Lattice gas on the ruby lattice, with V₁, V₂, V₃, V₄ and V₅

The infinite ruby lattice has sites (−1,−1), (2,−1), (1,1), (3,1), (−1,2), (1,3), repeated with periods (5,0) and (0,5), with metric R² = x² + xy + y². Each site has an occupation n = 0 or 1, and H = Σ V nᵢnⱼ, counting each pair once, with couplings labelled by symmetry class.

class | R² | example | pairs per site
1 | 3 | (2,−1) to (1,1) | 1
2 | 4 | (1,1) to (3,1) | 1
3 | 7 | (4,−1) to (1,1) | 1
4 | 9 | (−2,1) to (1,1) | 1
5 | 12 | (−1,−1) to (1,1) | 1/2

Bound the least energy per site E₀ at each density θ from 0 to 1/2, for (V₁, V₂, V₃, V₄, V₅) = (5, 3, 1, 1, 2), (4, 2, 1, 1, 1), (6, 2, 4, 5, 5) and (6, 3, 5, 2, 3).

With spatial averages θ = ⟨n⟩ and P = ⟨nᵢnⱼ⟩, the energy per site is E = V₁P₁ + V₂P₂ + V₃P₃ + V₄P₄ + (1/2)V₅P₅. An inequality that holds in every state of a small cluster can be averaged over all the cluster's symmetry images. That makes it a linear constraint on these moments in any configuration, periodic or not. Below, a, b, c, … are the values on a cluster's sites, in order, and brackets give the classes of their pairs. Coexisting domains of two structures attain the chord between their points (θ, E). Kanamori's method proves a chord to be E₀ by writing E minus the chord as a sum of nonnegative terms.

For (5, 3, 1, 1, 2), E = 5P₁ + 3P₂ + P₃ + P₄ + P₅. A search of periodic cells suggests these structures, with moments (θ, P₁, P₂, P₃, P₄, P₅):
I: the empty lattice; (0, 0, 0, 0, 0, 0); E = 0
II: particles only where x ≡ 3 mod 5 (6-site cell); (1/6, 0, 0, 0, 0, 0); E = 0
III: particles only at (−1,−1), (1,3), (3,6), with periods (5,0), (−5,10) (12-site cell); (1/4, 0, 0, 0, 1/12, 0); E = 1/12
IV: particles only at (−1,−3), (1,−2), (1,1), (2,4), with periods (5,0), (−5,10) (12-site cell); (1/3, 0, 0, 1/6, 1/6, 0); E = 1/3
V: particles only where y ≡ 1, 4, 7, 8 mod 10 (12-site cell); (1/2, 0, 1/6, 1/3, 1/2, 0); E = 4/3

Chord I–II is exact, as E = 5P₁ + 3P₂ + P₃ + P₄ + P₅ ≥ 0.
On the regular hexagon a (1,−2), b (−1,−1), c (2,−1), d (−2,1), e (1,1), f (−1,2) [ab, ac, bd, ce, df, ef in class 1; ad, ae, bc, bf, cf, de in 4; af, be, cd in 5], the integer N = a+b+c+d+e+f has ⟨N⟩ = 6θ and ⟨N²⟩ = 6θ + 12P₁ + 12P₄ + 6P₅, so (N−1)(N−2) ≥ 0 gives L₁ = 1 − 6θ + 6P₁ + 6P₄ + 3P₅ ≥ 0.
Chord II–III is exact, as E − (θ − 1/6) = (1/6)L₁ + 4P₁ + 3P₂ + P₃ + (1/2)P₅ ≥ 0.
On the rectangle a (2,−1), b (4,−1), c (1,1), d (3,1) [ac, bd in 1; ab, cd in 2; ad, bc in 3], N = a+b+c+d has ⟨N⟩ = 4θ and ⟨N²⟩ = 4θ + 4P₁ + 4P₂ + 4P₃, so (N−1)(N−2) ≥ 0 gives L₂ = 1 − 4θ + 2P₁ + 2P₂ + 2P₃ ≥ 0.
Chord III–IV is exact, as E − (3θ − 2/3) = (1/6)L₁ + (1/2)L₂ + 3P₁ + 2P₂ + (1/2)P₅ ≥ 0.
On (1,1), (3,1), (1,3) [all pairs in class 2], (a+b+c−1)(a+b+c−2) ≥ 0 gives L₃ = 1 − 3θ + 3P₂ ≥ 0.
On a (2,−1), b (−2,1), c (1,1), d (−1,2) [ac, bd, cd in 1; ad, bc in 4; ab in 5], N = a+b+c+d has ⟨N⟩ = 4θ and ⟨N²⟩ = 4θ + 6P₁ + 4P₄ + 2P₅, so (N−1)(N−2) ≥ 0 gives L₄ = 1 − 4θ + 3P₁ + 2P₄ + P₅ ≥ 0.
Chord IV–V is exact, as E − (6θ − 5/3) = (1/2)L₂ + (2/3)L₃ + (1/2)L₄ + (5/2)P₁ + (1/2)P₅ ≥ 0.

So at chemical potential μ the ground state has θ = 1/6 for 0 < μ < 1, θ = 1/4 for 1 < μ < 3 and θ = 1/3 for 3 < μ < 6. A linear program at fixed θ also bounds E₀, starting from the range that the one-site moment leaves each term alone (Fréchet's inequalities). The table gives its bound at the θ of II, III, IV and V as larger clusters are admitted, and the worst gap there, relative to the 17/12 by which V beats a random arrangement with the same θ, which has E = 11/4.

θ | 1/6 | 1/4 | 1/3 | 1/2 | gap
each term alone (Fréchet) | 0 | 0 | 0 | 0 | 94%
plus L on ≤ 3 sites | 0 | 0 | 0 | 1/2 | 59%
plus L on ≤ 4 sites | 0 | 0 | 1/3 | 4/3 | 5.9%
plus L on ≤ 6 sites | 0 | 1/12 | 1/3 | 4/3 | 0

For (4, 2, 1, 1, 1), E = 4P₁ + 2P₂ + P₃ + P₄ + (1/2)P₅. The candidates are:
I: θ = 0, E = 0
II: θ = 1/6, E = 0
III: θ = 1/4, E = 1/12
VI: particles only at (−1,−1), (1,1), (2,4), (3,6), with periods (5,0), (−5,10) (12-site cell); (1/3, 0, 0, 1/6, 0, 1/3); E = 1/3
V: θ = 1/2, E = 7/6

Chord I–II is exact, as E = 4P₁ + 2P₂ + P₃ + P₄ + (1/2)P₅ ≥ 0.
Chord II–III is exact, as E − (θ − 1/6) = (1/6)L₁ + 3P₁ + 2P₂ + P₃ ≥ 0.
Chord III–VI is exact, as E − (3θ − 2/3) = (1/6)L₁ + (1/2)L₂ + 2P₁ + P₂ ≥ 0.
Chord VI–V is exact, as E − (5θ − 4/3) = (1/2)L₂ + (1/3)L₃ + (1/2)L₄ + (3/2)P₁ ≥ 0.
So θ = 1/6 for 0 < μ < 1, θ = 1/4 for 1 < μ < 3 and θ = 1/3 for 3 < μ < 5. At θ = 1/2 the linear program's bound, with Fréchet's inequalities always kept, drops from 7/6 to 5/6 without L₂, 1 without L₃ and 1 without L₄. No other single L matters there.

For (6, 2, 4, 5, 5), E = 6P₁ + 2P₂ + 4P₃ + 5P₄ + (5/2)P₅. The candidates are:
I: θ = 0, E = 0
II: θ = 1/6, E = 0
III: θ = 1/4, E = 5/12
VII: particles only where 2x + y ≡ 3 mod 5 (6-site cell); (1/3, 1/6, 0, 0, 0, 0); E = 1
VIII: particles only where x + y ≡ 3, 4 mod 5 (6-site cell); (1/2, 1/3, 1/6, 0, 1/6, 0); E = 19/6

Chord I–II is exact, as E = 6P₁ + 2P₂ + 4P₃ + 5P₄ + (5/2)P₅ ≥ 0.
Chord II–III is exact, as E − (5θ − 5/6) = (5/6)L₁ + P₁ + 2P₂ + 4P₃ ≥ 0.
Chord III–VII is exact, as E − (7θ − 4/3) = (5/6)L₁ + (1/2)L₂ + P₂ + 3P₃ ≥ 0.
On the sites of L₁, N = a+b+c+d+e+f has ⟨N⟩ = 6θ and ⟨N²⟩ = 6θ + 12P₁ + 12P₄ + 6P₅, so (N−2)(N−3) ≥ 0 gives L₅ = 1 − 4θ + 2P₁ + 2P₄ + P₅ ≥ 0.
Chord VII–VIII is exact, as E − (13θ − 10/3) = (1/2)L₂ + (1/3)L₃ + (5/2)L₅ + 3P₃ ≥ 0.
So θ = 1/6 for 0 < μ < 5, θ = 1/4 for 5 < μ < 7 and θ = 1/3 for 7 < μ < 13. At θ = 1/2 the linear program's bound drops from 19/6 to 17/6 without L₂, 3 without L₃ and 7/3 without L₅. No other single L matters there.

For (6, 3, 5, 2, 3), E = 6P₁ + 3P₂ + 5P₃ + 2P₄ + (3/2)P₅. The candidates are:
I: θ = 0, E = 0
II: θ = 1/6, E = 0
III: θ = 1/4, E = 1/6
IX: particles only where x + y ≡ 1 mod 5 (6-site cell); (1/3, 0, 1/6, 0, 1/6, 0); E = 5/6
X: particles only where x ≡ 1, 3 mod 5 (6-site cell); (1/2, 0, 1/2, 0, 1/2, 0); E = 5/2

Chord I–II is exact, as E = 6P₁ + 3P₂ + 5P₃ + 2P₄ + (3/2)P₅ ≥ 0.
Chord II–III is exact, as E − (2θ − 1/3) = (1/3)L₁ + 4P₁ + 3P₂ + 5P₃ + (1/2)P₅ ≥ 0.
Chord III–IX is exact, as E − (8θ − 11/6) = (1/3)L₁ + (3/2)L₂ + P₁ + 2P₃ + (1/2)P₅ ≥ 0.
Chord IX–X is exact, as E − (10θ − 5/2) = (3/2)L₂ + L₅ + P₁ + 2P₃ + (1/2)P₅ ≥ 0.
So θ = 1/6 for 0 < μ < 2, θ = 1/4 for 2 < μ < 8 and θ = 1/3 for 8 < μ < 10. At θ = 1/2 the linear program's bound drops from 5/2 to 3/2 without L₂. No other single L matters there.

The searches whose results were kept took 0.02 s, with candidate clusters and inequalities already listed.